Band minimum with Rashba spin–orbit coupling and a Zeeman term, in a rectangular lattice with plane group p2mm

A spin-½ particle in the infinite plane has H = p² + 0.3 p₁σy − 0.3 p₂σx + 0.05 σz + V, where p₁ and p₂ are the components of −i∇ along ∇x and across it (on the side of ∇y), and

V = −0.5 C₁ + 0.4 C₂ − 0.8 C₃
C₁ = cos x
C₂ = cos y
C₃ = cos x cos y

The coordinates are the phases bᵢ·r of the cell's reciprocal basis, so ∇² = ∂x² + 2∂y², with energies in units of ħ²b₁²/2m. Reciprocal vectors G = (h, j) have integer entries, and |G|² = h² + 2j². Bound its least energy E₁ over all Bloch vectors.

Bounds are rounded outwards (lower ones down, upper ones up), and squared distances are rounded up. Percentages come from the printed numbers.

Term by term V ≥ −(0.5×1 + 0.4×1 + 0.8×1) = −1.7, and subdividing the cell proves V ≥ v = −0.901. First bound E₀, the least energy of p² + V, whose eigenfunction is positive and so fully symmetric.

function | t = p² | mean square
f₁ = 1 | 0 | 1
f₂ = cos x | 1 | 1/2
f₃ = cos y | 2 | 1/2
f₄ = cos x cos y | 3 | 1/4
f₅ = cos 2x | 4 | 1/2
f₆ = cos 2x cos y | 6 | 1/4

C₁f₁ = f₂
C₂f₁ = f₃
C₃f₁ = f₄
Vf₁ = −0.5 f₂ + 0.4 f₃ − 0.8 f₄
C₁f₂ = (1/2) f₁ + (1/2) f₅
C₂f₂ = f₄
C₃f₂ = (1/2) f₃ + (1/2) f₆
Vf₂ = −0.25 f₁ − 0.4 f₃ + 0.4 f₄ − 0.25 f₅ − 0.4 f₆

Orthogonal to f₁ and f₂, p² + V ≥ t + v ≥ 2 − 0.901 = 1.099. So E = −0.18 is a lower bound if the Schur complement of p² + V − E on f₁ and f₂ is nonnegative. Each other function lowers that by at most the product of its couplings over t + v − E, which leaves [[a, b], [b, c]], with
a = 0.18 − 0.08/1.279 − 0.16/2.279 ≥ 0.0472
c = 0.59 − 0.08/1.279 − 0.04/2.279 − 0.03125/3.279 − 0.04/5.279 ≥ 0.4927
|b| = |−0.25 + 0.08/1.279 + 0.08/2.279| ≤ 0.1524
As a > 0 and ac ≥ b², E₀ ≥ −0.18. From above, f₁ + u f₂ has energy (−0.5 u + 0.5 u²)/(1 + 0.5 u²), and u = 0.45 gives E₀ ≤ −0.112. More functions give −0.15315 ≤ E₀ ≤ −0.15314.

Without V the least energy is min [p² − √(0.09 p² + 0.0025)] = −0.05, so E₁ ≥ −0.9510. Multiplying the minimizing spinor plane wave by that eigenfunction gives E₁ ≤ E₀ − 0.05 ≤ −0.2031. Completing squares, H = (p₁ + 0.15σy)² + (p₂ − 0.15σx)² − 0.045 + 0.05σz + V. A gauge field, even a matrix one, can't bring the kinetic energy below that of the spinor's modulus, so this diamagnetic inequality gives E₁ ≥ E₀ − 0.045 − 0.05 ≥ −0.2482. Or give a share s of p² to the spin terms and the rest to V, and add the two parts' least energies. These rows include the best of s = 0.1, 0.2, …, 0.9:

s | spin part ≥ | lattice part ≥ | E₁ ≥
0.1 | −0.2278 | −0.1644 | −0.3922
0.3 | −0.0834 | −0.1928 | −0.2762
0.5 | −0.0589 | −0.2338 | −0.2927

V's symmetries, with the spin turned to match and time reversed for each reflection, leave 1/4 of the zone, a quadrilateral with corners Γ = (0, 0), X = (1/2, 0), Y = (0, 1/2) and S = (1/2, 1/2). Keep 86 spinor waves, and use H ≥ p² − 0.3 |p| − 0.951 on the rest, with |p| ≥ |G| − max |k|, in a Schur complement at energy 0.8, to get a lower matrix. Cut the domain into cells, and let μ be the lower matrix's least eigenvalue at k, which is at most the lowest band there. For any point c, μ − |k − c|² is concave in k, so its least value at the corners bounds the whole cell. With rounded entries, eight triangles give E₁ ≥ −0.2191:

corners | μ there | c | squared distance to c | least difference
Γ, (0, 1/4), (1/8, 1/8) | −0.2093, −0.1522, −0.1951 | (0, 0.07) | 0.0098, 0.0648, 0.0217 | −0.2191
Γ, (1/4, 0), (1/8, 1/8) | −0.2093, −0.1903, −0.1951 | (0.09, 0.02) | 0.0089, 0.0264, 0.0233 | −0.2184
(0, 1/4), Y, (1/4, 1/4) | −0.1522, 0.0977, −0.1234 | (0.07, 0.25) | 0.0049, 0.1299, 0.0324 | −0.1571
(1/8, 1/8), (0, 1/4), (1/4, 1/4) | −0.1951, −0.1522, −0.1234 | (0.12, 0.13) | 0.0001, 0.0432, 0.0457 | −0.1954
(1/8, 1/8), (1/4, 0), (1/4, 1/4) | −0.1951, −0.1903, −0.1234 | (0.18, 0.07) | 0.0091, 0.0147, 0.0697 | −0.2050
(1/4, 0), X, (1/4, 1/4) | −0.1903, −0.1385, −0.1234 | (0.27, 0.06) | 0.0076, 0.0601, 0.0726 | −0.1986
(1/4, 1/4), Y, S | −0.1234, 0.0977, 0.1947 | (1/4, 1/4) | 0, 0.1875, 0.1875 | −0.1234
(1/4, 1/4), X, S | −0.1234, −0.1385, 0.1947 | (0.39, 0.11) | 0.0588, 0.0363, 0.3163 | −0.1822

Ritz's value at Γ gives E₁ ≤ −0.209266. The slack is the distance to the best upper bound, as a share of E₀ − E₁ ≈ 0.0561. Now bisect the worst cell repeatedly, each half keeping its parent's bound if that is better. Here the corner values and distances aren't rounded.

method | E₁ ≥ | slack | time
diamagnetic | −0.2482 | 69% | –
sharing, s = 0.3 | −0.2762 | 119% | –
two triangles | −0.2553 | 82% | 13 ms
eight triangles | −0.2185 | 16% | 74 ms
30 triangles | −0.20940 | 0.24% | 0.3 s
120 triangles | −0.209267 | 0.0018% | 1.4 s

So −0.209267 ≤ E₁ ≤ −0.209266. The spin terms gain between 1.12 and 1.13 times what they do without V. At other couplings:

spin–orbit terms times | E₀ − E₁ | without V | a near-best k
0.5 | [0.0514, 0.0515] | 0.0500 | (0, 0)
1 | [0.0561, 0.0562] | 0.0500 | (0, 0)
1.5 | [0.0754, 0.0755] | 0.0630 | (0, 0.13)